Two-sided bounds for a Dirac particle in the Tietz potential

In the continuum in three dimensions (ħ = c = 1, unit mass), the radial Dirac equations are G′ + κG/r = (1 + E − V)F and F′ − κF/r = (1 − E + V)G, with V = −0.95/(r(1 + 0.005r)²). The less singular solution is taken at r = 0. Bound the lowest level above −1 for κ = −1 (1s1/2), κ = −2 (2p3/2) and κ = 1 (2p1/2). Errors are relative to the binding energy 1 − E.

Bounds are rounded outwards (lower ones down, upper ones up). Errors come from the printed numbers.

Eliminating F shows that Q = ∫[(G′ + κG/r)²/(1 + E − V) + (1 − E + V)G²] dr vanishes on an eigenfunction. Its denominator is positive for E > −1, as V ≤ 0. Completing the square with any guess y(r) for −F/G gives Q ≥ ∫(1 + y²)(L − E)G² dr, where L = V + (1 − y² + y′ − 2κy/r)/(1 + y²). So E ≥ inf L. Since Q falls as E rises, any G with Q < 0 at a trial energy under 1 puts a level below it (Talman's minimax). Averages are taken in G². From a simple start, and with coefficients from convex optimization, each step adds the term that does best and can be rounded and proved in interval arithmetic, with near ties going to the shorter formula. A few of the others, picked by rank, are compared with it, using unrounded and uncertified optima. The tables give L at a few radii, the lower bound's error, and the time to round and prove it. Errors are measured from the middle of a validated node count's interval.

Take κ = −1 (1s1/2). As V ≥ −0.95/r, E ≥ √(1 − 0.95²) ≥ 0.3122 (1.4%).
1. With y = 0.724, L = V + (0.475824 + 1.448/r)/1.524176 ≥ 0.3121, tightest at r = ∞.
2. Adding 1/(2 + r) removes 81% of the error. That gain would be 98% as large with e^(−0.5r) and 10% with r/(0.02 + r). With y = 0.7178 + 0.014/(2 + r), y′ + 2y/r = 1.4356/r + 0.014(4 + r)/(r(2 + r)²) and L ≥ 0.3199, tightest at r ≈ 0.25 and ∞.
3. Adding r e^(−0.5r) removes 92% of the error. That gain would be 99% as large with e^(−r) and 35% with 1/(0.2 + r). With y = 0.7165 + 0.0149/(2 + r) + 0.0035r e^(−0.5r), y′ + 2y/r = 1.433/r + 0.0149(4 + r)/(r(2 + r)²) + 0.00175(6 − r)e^(−0.5r) and L ≥ 0.32154, tightest at r ≈ 0.60.
4. Adding r/(1 + r²) removes 48% of the error. That gain would be 87% as large with e^(−0.5r) and 12% with r/(0.2 + r). With y = 0.7164 + 0.0151/(2 + r) + 0.0045r e^(−0.5r) − 0.00079r/(1 + r²), y′ + 2y/r = 1.4328/r + 0.0151(4 + r)/(r(2 + r)²) + 0.00225(6 − r)e^(−0.5r) − 0.00079(3 + r²)/(1 + r²)² and L ≥ 0.321612, tightest at r ≈ 0.26 and 1.2.
A node count gives 0.32168953 < E < 0.32168954.
step | L(0.04) | L(0.25) | L(0.69) | L(1.5) | L(3) | error | time
1 | 0.3222 | 0.3218 | 0.3217 | 0.3216 | 0.3215 | 1.4% | 20 ms
2 | 0.3260 | 0.3199 | 0.3210 | 0.3230 | 0.3249 | 0.26% | 0.1 s
3 | 0.32155 | 0.32155 | 0.32154 | 0.32181 | 0.32325 | 0.022% | 0.3 s
4 | 0.321681 | 0.321613 | 0.321645 | 0.321644 | 0.32280 | 0.011% | 0.3 s
G = r e^(−1.6r) has ⟨V⟩ ≈ −1.51057 and ⟨1.6²/(1.453 − V)⟩ ≈ 0.96288, whose sum is below −0.547, so E ≤ 0.453 (19%). G = r^0.31 e^(−0.946r) has ⟨V⟩ ≈ −2.889592708 and ⟨(0.69/r + 0.946)²/(1.321699 − V)⟩ ≈ 2.211285279, whose sum is below −0.678301, so E ≤ 0.321699 (0.0014%). The Schrödinger equation gives about 0.5581, rest mass included, which these bounds exclude even without the node count.

Take κ = −2 (2p3/2). As V ≥ −0.95/r, E ≥ √(1 − (0.95/2)²) ≥ 0.8799 (8.4%).
1. With y = 0.253, L = V + (0.935991 + 1.012/r)/1.064009 ≥ 0.8796, tightest at r = ∞.
2. Adding r/(20 + r) removes 97% of the error. That gain would be 99% as large with e^(−0.05r). With y = 0.254 − 0.0114r/(20 + r), y′ + 4y/r = 1.016/r − 0.0456(25 + r)/(20 + r)² and L ≥ 0.88883, tightest at r ≈ 3.3 and ∞.
3. Adding r e^(−0.05r) removes 99% of the error. That gain would be 99% as large with e^(−0.1r). With y = 0.252668 − 0.0105r/(20 + r) + 0.0004387r e^(−0.05r), y′ + 4y/r = 1.010672/r − 0.042(25 + r)/(20 + r)² + 0.000021935(100 − r)e^(−0.05r) and L ≥ 0.8891548, tightest at r ≈ 1.4 and 5.2.
A node count gives 0.88915911 < E < 0.88915912.
step | L(1) | L(2.6) | L(4.4) | L(7) | L(10) | error | time
1 | 0.8902 | 0.8894 | 0.8891 | 0.8889 | 0.8886 | 8.6% | 20 ms
2 | 0.89085 | 0.88889 | 0.88892 | 0.88939 | 0.88995 | 0.30% | 0.1 s
3 | 0.8891560 | 0.8891563 | 0.8891552 | 0.8891588 | 0.8891906 | 0.0039% | 0.2 s
G = r² e^(−0.53r) has ⟨V⟩ ≈ −0.2425739 and ⟨0.53²/(1.88969 − V)⟩ ≈ 0.1322586, whose sum is below −0.11031, so E ≤ 0.88969 (0.48%). G = r^1.76 e^(−0.474r) has ⟨V⟩ ≈ −0.2466793419 and ⟨(0.24/r + 0.474)²/(1.88916 − V)⟩ ≈ 0.1358384668, whose sum is below −0.11084, so E ≤ 0.88916 (0.00080%).

Take κ = 1 (2p1/2).
1. With y = 0.14 − 0.76/(0.5 + r), y′ − 2y/r = −0.28/r + 3.04(1 + 3r)/(r(1 + 2r)²) and L ≥ 0.749, tightest at r ≈ 1.4.
2. Adding r/√(4 + r²) removes 85% of the error. That gain would be 95% as large with e^(−0.5r). With y = −0.32 − 0.53/(0.5 + r) + 0.498r/√(4 + r²), y′ − 2y/r = 0.64/r + 2.12(1 + 3r)/(r(1 + 2r)²) − 0.996(2 + r²)/(4 + r²)^(3/2) and L ≥ 0.809, tightest at r ≈ 0.66 and 2.8.
3. Adding r e^(−5r) removes 39% of the error. That gain would be 94% as large with 1/(0.2 + r). With y = −0.34 − 0.52/(0.5 + r) + 0.504r/√(4 + r²) − 0.33r e^(−5r), y′ − 2y/r = 0.68/r + 2.08(1 + 3r)/(r(1 + 2r)²) − 1.008(2 + r²)/(4 + r²)^(3/2) + 0.33(1 + 5r)e^(−5r) and L ≥ 0.813, tightest at r ≈ 0.70 and 2.6.
A node count gives 0.81934 < E < 0.81935.
step | L(0.1) | L(0.82) | L(2.1) | L(4) | L(7) | error | time
1 | 1.250 | 0.792 | 0.763 | 0.822 | 0.873 | 39% | 90 ms
2 | 0.934 | 0.812 | 0.812 | 0.816 | 0.847 | 5.7% | 0.2 s
3 | 0.8147 | 0.8134 | 0.8142 | 0.8223 | 0.8550 | 3.5% | 0.3 s
G = r² e^(−0.79r) has ⟨V⟩ ≈ −0.36597 and ⟨(3/r − 0.79)²/(1.857 − V)⟩ ≈ 0.22294, whose sum is below −0.143, so E ≤ 0.857 (21%). G = r^0.57 e^(−0.391r) has ⟨V⟩ ≈ −0.642357 and ⟨(1.57/r − 0.391)²/(1.8228 − V)⟩ ≈ 0.465140, whose sum is below −0.1772, so E ≤ 0.8228 (1.9%).

Without the node counts, the best bounds above put E(−2) − E(−1) between 0.567455 and 0.567548, and E(1) − E(−2) between −0.0762 and −0.0663, which fixes the sign of this spin–orbit splitting.